Classical Heisenberg spins on the maple-leaf lattice, with J₁, J₁′ and J₁″

The infinite maple-leaf lattice consists of the integer points (x, y) with x + 3y not divisible by 7, with metric R² = x² + xy + y². Each site has a classical unit vector S in three dimensions, and H = Σ J Sᵢ·Sⱼ, counting each pair once, with couplings labelled by symmetry class.

class | R² | example | pairs per site
1 | 1 | (1,0) to (2,0) | 1
1′ | 1 | (1,0) to (0,1) | 1
1″ | 1 | (0,1) to (1,1) | 1/2

Bound the ground-state energy per site, E₀, for (J₁, J₁′, J₁″) = (3, −1, 2), (6, 5, 2) and (2, 2, 1).

Decimal bounds are rounded outwards (lower ones down, upper ones up). The field that saturates the spins is rounded up, and gaps come from the printed bounds.

The Luttinger–Tisza method relaxes |S| = 1 on every site to ⟨|S|²⟩ = 1 on average. The energy is then a quadratic form in Fourier modes, so E₀ ≥ min λ(k), where λ is the lowest eigenvalue of Λ = ½ Σ J e^(ik·r), summed over the separations r from one sublattice to another. Here k·r = ux + vy, and the sublattices are those of (0,1), (0,2), (2,0), (2,1), (1,0) and (1,1). The nonzero upper entries are
Λ₁₂ = Λ₅₆ = (1/2)J₁ e^(iv)
Λ₁₃ = Λ₄₆ = (1/2)J₁′ e^(−iu)
Λ₁₄ = Λ₃₆ = (1/2)J₁ e^(i(−u+v))
Λ₁₅ = Λ₂₆ = (1/2)J₁′ e^(i(u−v))
Λ₁₆ = (1/2)J₁″ e^(iu)
Λ₂₃ = Λ₄₅ = (1/2)J₁′ e^(iv)
Λ₂₄ = Λ₃₅ = (1/2)J₁ e^(−iu)
Λ₂₅ = (1/2)J₁″ e^(i(−u+v))
Λ₃₄ = (1/2)J₁″ e^(iv)

Symmetric points of the zone, with some exact eigenvalues, are:
k₁ = (0°, 0°): (2J₁ − 2J₁′ − J₁″)/2, (J₁′ − J₁ − J₁″)/2 (×2), (J₁″ − J₁ − J₁′)/2 (×2), (2J₁ + 2J₁′ + J₁″)/2
k₂ = (51.4°, −25.7°)
k₃ = (85.7°, 17.1°)

For (3, −1, 2), in terms of each class's mean C = ⟨Sᵢ·Sⱼ⟩, the energy per site is E = 3C₁ − C₁′ + C₁″ ≥ −5. A squared sum of the spins a, b, c, … of a cluster is never negative, and averaging it over the cluster's symmetry images constrains these means. Brackets give the classes of its pairs. Elaborate squares can do better than simple ones, but are listed only where they match the best bound from λ.
On the equilateral triangle a (1,0), b (2,0), c (1,1) [all pairs in class 1], ⟨|a + b + c|²⟩ = 3 + 6C₁, so L₁ = 1 + 2C₁ ≥ 0.
On the equilateral triangle a (1,0), b (0,1), c (1,1) [ac in class 1; ab in 1′; bc in 1″], ⟨|2b + c − a|²⟩ = 6 − 2C₁ − 4C₁′ + 4C₁″, so L₂ = 3 − C₁ − 2C₁′ + 2C₁″ ≥ 0. So E + 13/4 = (7/4)L₁ + (1/2)L₂ ≥ 0.
In floating point, λ = −3, −3.1623, −3.2321 at the symmetric points. The least found is −3.2321, at k₃. A grid of N steps along each reciprocal period misses at most B(2π/N)²/8, where B sums bounds on Λ's second derivatives in those phases. With B = 51/49, the grids N = 8, 64, 8192 (refined only where needed, in interval arithmetic) have the least λ = −3.2232, −3.2319, −3.23205, and so prove E₀ ≥ −3.304, −3.2332, −3.2321, in 0.6 s.
Coplanar spins at azimuth k·r + φ on the site at r (one φ for each sublattice), with k = (85.7°, 17.1°), φ = (0°, 102.9°, 115.7°, −51.4°, −38.6°, 64.3°), all at polar angle 90° (as whenever none is given), have C = (−1/2, 0.8663, −0.8657) and E ≤ −3.2320. So −3.2321 ≤ E₀ ≤ −3.2320. Relative to the size of the upper bound, the gaps were 55% (bonds), 0.56% (squares) and 0.0031% (Luttinger–Tisza, all from the grid and rounding). The lower bound used only ⟨|S|²⟩ = 1, so it holds for every mode. The uniform mode has eigenvalue 3, so at magnetization M, E ≥ −3.2321 + 6.2321M², and a field h ≥ 12.47, which adds −hM, saturates the spins.

For (6, 5, 2), E = 6C₁ + 5C₁′ + C₁″ ≥ −12.
On the sites of L₂, L₃ = ⟨|a + b + c|²⟩ = 3 + 2C₁ + 2C₁′ + 2C₁″ ≥ 0. So E + 8 = (5/2)L₁ + (1/2)L₃ + 4(1 + C₁′) ≥ 0.
Here λ = −9/2, −7.1106, −7.5826 at the symmetric points. The least found is −7.5826, at k₃. With B = 19/7, the grids N = 8, 64, 8192 have the least λ = −7.5263, −7.58163, −7.58258, and so prove E₀ ≥ −7.74, −7.5850, −7.5826.
Coplanar spins with k = (85.7°, 17.1°), φ = (0°, 102.9°, −105.2°, −51.4°, 100.5°, −156.6°) have C = (−1/2, −0.98185, 0.32667) and E ≤ −7.5825. So −7.5826 ≤ E₀ ≤ −7.5825. The gaps were 58% (bonds), 5.5% (squares) and 0.0013% (Luttinger–Tisza, all from the grid and rounding).

For (2, 2, 1), E = 2C₁ + 2C₁′ + (1/2)C₁″ ≥ −9/2. Better, E + 3 = (3/4)L₁ + (1/4)L₃ + (3/2)(1 + C₁′) ≥ 0.
Here λ = −3/2, −2.6413, −2.8028 at the symmetric points. The least found is −2.8028, at k₃. With B = 50/49, the grids N = 8, 64, 8192 have the least λ = −2.7829, −2.8024, −2.80278, and so prove E₀ ≥ −2.862, −2.8037, −2.8028.
Coplanar spins with k = (85.7°, 17.1°), φ = (0°, 102.9°, −108.2°, −51.4°, 97.5°, −159.6°) have C = (−1/2, −0.97058, 0.27676) and E ≤ −2.8027. So −2.8028 ≤ E₀ ≤ −2.8027. The gaps were 61% (bonds), 7.0% (squares) and 0.0036% (Luttinger–Tisza, all from the grid and rounding).